Three proposed lower bounds for three attracting masses, 7, 7 and 9

In the 3D continuum (ħ = 1), three particles with masses 7, 7 and 9 have
H = p₁²/14 + p₂²/14 + p₃²/18 − 1/r₁₂ − 1/r₁₃ − 3/r₂₃.
E is the bottom of the spectrum at zero total momentum, with no exchange symmetry imposed.
Test these claims.
(a) Pair 23 has at least −567/32, and particle 1, with reduced mass 112/23, is bound best when the pair is one point, so E ≥ −567/32 − (112/23)·2²/2.
(b) E is concave in the inverse masses and couplings, so they may be replaced by their means, 25/189 and 5/3. Hall and Post's bound then gives E ≥ −(9/8)·(5/3)²/(25/189).
(c) The local energy of exp(−7r₁₂/4 − 63r₁₃/32 − 189r₂₃/32) is at least its value for a large triangle, where the 1/r terms vanish and no cosine exceeds 1: E ≥ (−7/4 − 63/32 − 567/32 − 63/32 − 189/32 − 1323/256)/4.

Final and intermediate bounds are rounded outwards (lower ones down, upper ones up) unless marked otherwise, with their coefficients rounded in the safe direction. Gaps come from the printed bounds.

1. A trial state. Any state's mean energy bounds E from above. Put r₁₂ = x + y, r₁₃ = x + z, r₂₃ = y + z, with volume r₁₂r₁₃r₂₃ dx dy dz. For the weight exp(−αx − βy − γz), let Π = αβγ. In units of 1/Π³, the overlap (the integral of 1) is 2(α + β + γ)(αβ + αγ + βγ) − 4Π, and the integral of 1/r₁₂ is 2α²β² + (α + β + γ)Π. By parts, ψ = e^(−F) has ⟨p²⟩ = ⟨∇²F⟩/2. Take ψ = exp(−r₁₂ − r₁₃ − 5r₂₃/2).
ψ² has (α, β, γ) = (4, 7, 7), Π = 196 and overlap 2·18·105 − 4·196 = 2996. 1/r₁₂ gives 2·28² + 3528 = 5096, 1/r₁₃ gives 2·28² + 3528 = 5096 and 1/r₂₃ gives 2·49² + 3528 = 8330.
Then p₁² gives 5096 + 5096 = 10192, p₂² gives 5096 + (5/2)·8330 = 25921 and p₃² gives 5096 + (5/2)·8330 = 25921. The kinetic energy is (1/14)·10192 + (1/14)·25921 + (1/18)·25921 = 36176/9 and the net attraction is 5096 + 5096 + 3·8330 = 35182.
Multiplying the exponents by λ gives ⟨H⟩ ≤ 1.3417λ² − 11.742λ. At λ ≈ 4.376, E ≤ −11.742²/(4·1.3417) ≤ −25.69.

2. A bound that holds. Each of these momenta is conjugate to its pair's separation, and is squared using p₁ + p₂ + p₃ = 0:
k₁₂ = 0.8p₁ − p₂/5, k₁₂² = 0.8p₁² + p₂²/5 − 0.16p₃²
k₁₃ = 0.8p₁ − p₃/5, k₁₃² = 0.8p₁² − 0.16p₂² + p₃²/5
k₂₃ = 0.56p₂ − 0.44p₃, k₂₃² = −0.2464p₁² + 0.56p₂² + 0.44p₃²
The kinetic energy is at least 0.0647k₁₂² + 0.0618k₁₃² + 0.121k₂₃², term by term:
p₁²: 0.8·0.0647 + 0.8·0.0618 − 0.2464·0.121 ≤ 1/14
p₂²: 0.2·0.0647 − 0.16·0.0618 + 0.56·0.121 ≤ 1/14
p₃²: −0.16·0.0647 + 0.2·0.0618 + 0.44·0.121 ≤ 1/18
As ak² − g/r ≥ −g²/(4a), E ≥ −(1/0.0647 + 1/0.0618 + 9/0.121)/4 ≥ −26.51.

3. The claims.
(a) comes to −27.46 (rounded down), and is sound. In Jacobi coordinates the kinetic energy has no cross term, and at fixed r₂₃ the outer part can be shared as 1 : 1 between two atoms.
(b) comes to −23.63 (rounded down), and is false: the trial state lies at least 2.06 below it. Concavity runs the other way: the symmetric system is the mean of the six relabellings of this one, so its energy is at least E.
(c) comes to −8.63 (rounded down), and is false: the trial state lies at least 17.06 below it. Those exponents are half the cusp values, so −1/(2r₁₂) − 1/(2r₁₃) − 3/(2r₂₃) is left over and the local energy has no lower bound.

Result: −26.51 ≤ E ≤ −25.69. Relative to the trial state's total binding, 25.69, the gaps are 3.2% (shared kinetic energy) and 6.9% (claim (a)).